Density-matrix bounds for SH as its bond stretches, (5e, 6o)

The bond length is set to r = 1.35, 1.6, 2, 2.3, 2.7 and 3.4 Å. At each point H is the Coulomb Hamiltonian of 5 electrons in the 6 natural orbitals of a ²B₁ CASSCF/cc-pVDZ solution, with 6 inner orbitals (4 a₁, 1 b₁, 1 b₂) kept full. This finite model is defined by its integrals in double precision, and its lower bounds say nothing about the continuum.

Orbitals at 1.35 Å (C2v labels; main atomic weights; outer means beyond the valence shells):
1 (b₂): S 3pπ
2 (a₁): σ; S 3p 55%, H 1s 42%
3 (b₁): S 3pπ
4 (a₁): σ*; H 1s 48%, S 3p 37%
5 (a₁): outer S d
6 (a₂): outer S dδ

E(r) is H's lowest doublet eigenvalue, in millihartree (mEh) from −398.084 hartree. The correlation energy will mean its depth below Φ, the high-spin determinant of these orbitals with most weight in that state. How do the lower bounds hold up along this path, and what do they prove about its shape?

Energy bounds are rounded outwards (lower ones down, upper ones up). The gaps and percentages that follow come from the printed numbers.

⟨H⟩ is linear in the one- and two-electron density matrices (the moments), so its minimum under conditions that every state obeys is a lower bound, here certified in interval arithmetic. The minimizing moments are called the optimum. With annihilators a, occupations n = a†a and their total N, ⟨B†B⟩ ≥ 0 for any linear combination B of monomials aa (D), a†a† (Q) or a†a (G). For aaa (T1) or a†aa (T2), the three-electron terms cancel in ⟨B†B + BB†⟩ ≥ 0. With S_z = S = 1/2, the sum rules are ⟨X(N↑ − 3)⟩ = ⟨X(N↓ − 2)⟩ = ⟨XS₊⟩ = 0 for X = 1 or a†a.

Full CI gives the trial state Ψ (²B₁), which is numerically exact, so the gaps below are the lower bounds' own slack.
r | natural occupations | weight of Φ | correlation energy | E ≤
1.35 Å | 1.98 1.98 1.00 0.03 0.01 0.01 | 0.98 | 34.0 | −34.330
1.6 Å | 1.98 1.94 1.00 0.06 0.01 0.01 | 0.96 | 42.0 | −18.542
2 Å | 1.99 1.82 1.00 0.18 0.01 0.01 | 0.90 | 64.2 | 28.677
2.3 Å | 1.99 1.66 1.00 0.34 0.01 0.01 | 0.80 | 89.6 | 53.812
2.7 Å | 1.99 1.40 1.00 0.60 0.01 0.01 | 0.62 | 130 | 69.573
3.4 Å | 1.99 1.14 1.00 0.86 0.01 0.01 | 0.45 | 191 | 75.703
At 3.4 Å, Φ is a poor reference. It may lie well above the Hartree–Fock determinant, which would make the relative gaps there look smaller.

Lower bounds, with each gap as a share of the correlation energy:
r | DQ | DQG | DQG+T1 | DQG+T1+T2
1.35 Å | −76.3 (123%) | −35.973 (4.8%) | −34.773 (1.3%) | −34.340 (0.029%)
1.6 Å | −62.4 (104%) | −20.089 (3.7%) | −19.029 (1.2%) | −18.554 (0.029%)
2 Å | −15.2 (68%) | 27.051 (2.5%) | 28.145 (0.83%) | 28.659 (0.028%)
2.3 Å | 11.4 (47%) | 52.175 (1.8%) | 53.272 (0.60%) | 53.792 (0.022%)
2.7 Å | 27.9 (32%) | 67.993 (1.2%) | 68.964 (0.47%) | 69.557 (0.012%)
3.4 Å | 33.9 (22%) | 74.196 (0.79%) | 75.060 (0.34%) | 75.694 (0.0047%)
mean seconds | 0.1 | 0.3 | 0.4 | 2.0

Next is the DQG optimum, uncertified. An eigenvalue is the least value of a condition's mean square over B with coefficients of norm 1 (– if above −10⁻⁵).
r | DQG gap | largest difference from Ψ's occupations | T1 eigenvalue | T2 eigenvalue | gap closed by T1
1.35 Å | 1.643 | 0.066 | −0.0028 | −0.0053 | 73%
1.6 Å | 1.547 | 0.053 | −0.0027 | −0.0048 | 69%
2 Å | 1.626 | 0.064 | −0.0040 | −0.0082 | 67%
2.3 Å | 1.637 | 0.060 | −0.0057 | −0.010 | 67%
2.7 Å | 1.580 | 0.047 | −0.0055 | −0.0084 | 61%
3.4 Å | 1.507 | 0.047 | −0.0044 | −0.0074 | 57%

At 1.35 Å, where the DQG gap is largest in mEh, Ψ has the leading weights |221000⟩ 0.977, |201200⟩ 0.011, |120011⟩ 0.0025 (digits are occupations of that point's natural orbitals, in order). The DQG optimum violates T2, for example on orbitals 2 [σ], 3 [S 3pπ], 4 [σ*] and 6 [outer S dδ]. Take B₁ = a†₄↓a₆↑a₃↓ and B₂ = a†₂↑a₆↑a₃↑ (braces are anticommutators).
rounded mean of | Ψ | DQG
{B₁†, B₁} = n₃↓(1−n₄↓)n₆↑ + (1−n₃↓)n₄↓(1−n₆↑) = n₄↓ − n₃↓n₄↓ + n₃↓n₆↑ − n₄↓n₆↑ | 0.0130 | 0.0051
{B₂†, B₂} = (1−n₂↑)n₃↑n₆↑ + n₂↑(1−n₃↑)(1−n₆↑) | 0.0014 | 0.0011
{B₁†, B₂} = [n₆↑ + (1−n₆↑)]a†₂↑a†₃↓a₄↓a₃↑ = a†₂↑a†₃↓a₄↓a₃↑ | 0.0032 | 0.0043
In the last column the cross term's size exceeds the Cauchy–Schwarz limit √(0.0051×0.0011) = 0.0024. For B = B₁ − B₂, ⟨B†B + BB†⟩ = 0.0051 + 0.0011 − 2×0.0043 = −0.0024, against 0.0080 in Ψ. Alone, this 2×2 block gives E ≥ −35.945, closing 1.7% of the gap.

That optimum also violates T1, for example on orbitals 2 [σ], 3 [S 3pπ], 4 [σ*] and 6 [outer S dδ]. Take B₁ = a₆↑a₃↓a₂↑ and B₂ = a₆↑a₄↓a₃↑.
rounded mean of | Ψ | DQG
{B₁†, B₁} = n₂↑n₃↓n₆↑ + (1−n₂↑)(1−n₃↓)(1−n₆↑) = 1 − n₂↑ − n₃↓ − n₆↑ + n₂↑n₃↓ + n₂↑n₆↑ + n₃↓n₆↑ | 0.0119 | 0.0047
{B₂†, B₂} = n₃↑n₄↓n₆↑ + (1−n₃↑)(1−n₄↓)(1−n₆↑) | 0.0014 | 0.0016
{B₁†, B₂} = [n₆↑ + (1−n₆↑)]a†₂↑a†₃↓a₄↓a₃↑ = a†₂↑a†₃↓a₄↓a₃↑ | 0.0032 | 0.0043
In the last column the cross term's size exceeds the Cauchy–Schwarz limit √(0.0047×0.0016) = 0.0027. For B = B₁ − B₂, ⟨B†B + BB†⟩ = 0.0047 + 0.0016 − 2×0.0043 = −0.0023, against 0.0069 in Ψ. Alone, this 2×2 block gives E ≥ −35.953, closing 1.2% of the gap.

At 3.4 Å, Ψ has the leading weights |221000⟩ 0.449, |201200⟩ 0.313, |211100⟩ 0.230. The DQG optimum violates T1, for example on orbitals 3 [S 3pπ] and 6 [outer S dδ]. For B = a₆↑a₃↓a₃↑, {B†, B} = n₃↑n₃↓n₆↑ + (1−n₃↑)(1−n₃↓)(1−n₆↑) = 1 − n₃↑ − n₃↓ − n₆↑ + n₃↑n₃↓ + n₃↑n₆↑ + n₃↓n₆↑ has the mean 0.001 in Ψ, but −0.004 in that optimum. Alone, this inequality, the better of two tried, gives E ≥ 74.296, closing 6.6% of the gap.

One point's lower bound and another's upper bound enclose E(3.4 Å) − E(1.35 Å), which the trial energies put at 110.033.
conditions | at least | at most | width over that
DQG | 74.196 − (−34.330) = 108.526 | 75.703 − (−35.973) = 111.676 | 2.9%
DQG+T1 | 75.060 − (−34.330) = 109.39 | 75.703 − (−34.773) = 110.476 | 0.99%
DQG+T1+T2 | 75.694 − (−34.330) = 110.024 | 75.703 − (−34.340) = 110.043 | 0.017%
DQG proves that 1.35 Å is the lowest of these points in this orbital space, whereas DQ cannot rule out 1.6 Å.